Delsarte–Yudin bounds for 132 axes on ℝP⁴ with the Riesz repulsion 1/r^(3/2)

N = 132 undirected axes in ℝ⁵ act as classical particles. Two at an angle θ have the distance r = sin θ. The energy E sums 1/r^(3/2) over all 8646 pairs, and E₀ is its minimum.

Bounds are rounded outwards (lower ones down, upper ones up). Gaps come from the printed bounds.

With t = cos²θ, a pair has f(t) = 1/(1 − t)^(3/4). The zonal polynomials of ℝP⁴ are P₁ = (5t − 1)/4, P₂ = (21t² − 14t + 1)/8, P₃ = (429t³ − 495t² + 135t − 5)/64, P₄ = (2431t⁴ − 4004t³ + 2002t² − 308t + 7)/128, P₅ = (29393t⁵ − 62985t⁴ + 46410t³ − 13650t² + 1365t − 21)/512, P₆ = (185725t⁶ − 490314t⁵ + 479655t⁴ − 213180t³ + 42075t² − 2970t + 33)/1024, … By the addition theorem, each structure factor S_k = 1 + (1/66) Σ_pairs P_k(t) is a sum of squares. For h = Σ c_k P_k,
E = 8712 c₀ − 66 h(1) + Σ_pairs (f − h) + 66 Σ_(k≥1) c_k S_k,
so E₀ ≥ 8712 c₀ − 66 h(1) if h ≤ f and c₁, c₂, … ≥ 0.

Where should h touch f? The uniform moments are ⟨t^j⟩ = 1/5, 3/35, 1/21, 1/33, 3/143, 1/65, … If S₁ to S_m vanished, a particle's 131 partners would have Σ t^j = 132⟨t^j⟩ − 1 = 127/5, 361/35, 37/7, 3, 23/13, 67/65, … up to j = m. Rule m, the Gauss or Radau quadrature for these sums, puts w partners at each root t of a polynomial. As f's derivatives are nonnegative, its Hermite interpolant there is an h ≤ f. Each has c_k ≥ 0, and proves E₀ ≥ 66 Σ w f. The last column is the rule's own 1 + Σ w P_(m+1)(t), which no real configuration can make negative. All entries are calculated from the unrounded t and w.
m | polynomial | t (w) | f(t) | lower bound | S_(m+1)
1 | 655t − 127 | 0.194 (131) | 1.175 | 10162 | −14
2 | t(889t − 361) | 0 (68.45), 0.406 (62.55) | 1.000, 1.478 | 10619 | −7.4
3 | 2457t² − 1498t + 97 | 0.074 (96.93), 0.536 (34.07) | 1.059, 1.779 | 10774.9 | −3.5
4 | t(1067t² − 830t + 115) | 0 (43.38), 0.180 (64.62), 0.597 (23) | 1.000, 1.161, 1.979 | 10818.27 | −0.30
5 | 4433t³ − 3575t² + 555t − 5 | 0.010 (49.76), 0.195 (58.96), 0.601 (22.28) | 1.007, 1.177, 1.993 | 10819.87 | 4.8
At m = 6, the rule has a root outside (0, 1). Rule 5 has S₇ = −0.80, S₈ = −0.33, S₉ = 2.4, S₁₀ = 0.27, S₁₁ = 2.0.

For an explicit h of degree 5, round the nodes to 0.01, 0.01, 0.2, 0.2, 0.6, 0.6 (doubled where h is tangent). Calculated unrounded and shown to 6 decimals, f's divided differences are
order 0: 1.007566, 1.007566, 1.182177, 1.182177, 1.988177, 1.988177
order 1: 0.763308, 0.919004, 1.108291, 2.015, 3.727832
order 2: 0.819454, 0.996247, 2.266771, 4.28208
order 3: 0.930485, 2.153432, 5.038271
order 4: 2.072792, 4.889558
order 5: 4.774181
h = 1.007566 + 0.763308(t − 0.01) + 0.819454(t − 0.01)² + 0.930485(t − 0.01)²(t − 0.2) + 2.072792(t − 0.01)²(t − 0.2)² + 4.774181(t − 0.01)²(t − 0.2)²(t − 0.6)
= 0.999993 + 0.751418t + 0.572656t² + 1.492644t³ − 2.796872t⁴ + 4.774181t⁵
= 1.285844 + 1.653949 P₁ + 1.455037 P₂ + 0.924628 P₃ + 0.391399 P₄ + 0.083162 P₅.
Here f − h = (t − 0.01)²(t − 0.2)²(t − 0.6)² f⁽⁶⁾(ξ)/720 ≥ 0, h(1) = 5.794019 and E₀ ≥ 10819.8.

Rule 5 violates S₇ ≥ 0. Linear programs go further, with h ≤ f proved in interval arithmetic.
degree | k > 5 held at S_k ≈ 0 | nearest shells t (w) with w ≥ 0.01, uncertified | lower bound | next S_k ≤ −0.002 (k ≤ 20) | seconds
7 | 7 | 0.014 (53.13), 0.204 (56.03), 0.604 (21.84) | 10820.81 | S₈ = −1.0 | 0.04
8 | 7, 8 | 0.075 (32.32), 0.231 (43.91), 0.608 (21.08) | 10822.06 | S₁₁ = −0.15 | 0.06
11 | 7, 8, 11 | 0.079 (31.48), 0.232 (43.32), 0.608 (21.07) | 10822.08 | – | 0.06

The best of 333 numerical descents has, numerically, 132 inequivalent sites, with t from 0 to 0.715. Its verified energy gives 10822.08 ≤ E₀ ≤ 10828.04. Random positions average 11335.2, so the correlation energy (the amount that the upper bound saves) is 507.2. Relative to the correlation energy, the gap is 131% at degree 1, 41% at 2, 10% at 3, 1.9% at 4, 1.6% at 5, 1.4% at 7, 1.2% at 8 and 1.2% at 11.

Of the remaining gap of 5.96, Σ (f − h) supplies 60.7% (all shares are uncertified, and from unrounded values). Here the trial's pairs are assigned to the relaxed optimum's nearest shell in t:
r | partners, relaxed | partners, trial | share of gap
0.626 | 21.1 | 21.35 | 52.2%
0.876 | 43.3 | 40.44 | 8.1%
0.959 | 31.5 | 28.56 | 0.3%
0.999 | 35.1 | 40.65 | 0.1%
The S_k supply 39.3%. Forbidding P_k at degree 11 adds the last column to the relative gap. A 0 means zero within the solvers' tolerance.
k | c_k | relaxed S_k | trial S_k | share of gap | loss
1 | 1.62 | 0 | 0.00010 | 0.2% | 366%
2 | 1.35 | 0 | 0.00051 | 0.8% | 111%
3 | 0.770 | 0 | 0.0022 | 1.9% | 36%
4 | 0.241 | 0 | 0.021 | 5.7% | 7.9%
5 | 0 | 0.33 | 0.81 | 0% | 0
6 | 0 | 3.9 | 2.9 | 0% | 0
7 | 0.0400 | 0 | 0.43 | 19.0% | 0.43%
8 | 0.0240 | 0 | 0.35 | 9.3% | 0.25%
9 | 0 | 0.82 | 0.99 | 0% | 0
10 | 0 | 2.4 | 1.3 | 0% | 0
11 | 0.00196 | 0 | 1.1 | 2.4% | 0.0036%

No slack term can exceed the gap, so a ground state has every r ≥ 0.2 (by interval bounds on the last f − h; the trial's least is 0.533) and S₁ ≤ 5.96/(66c₁) ≤ 0.056.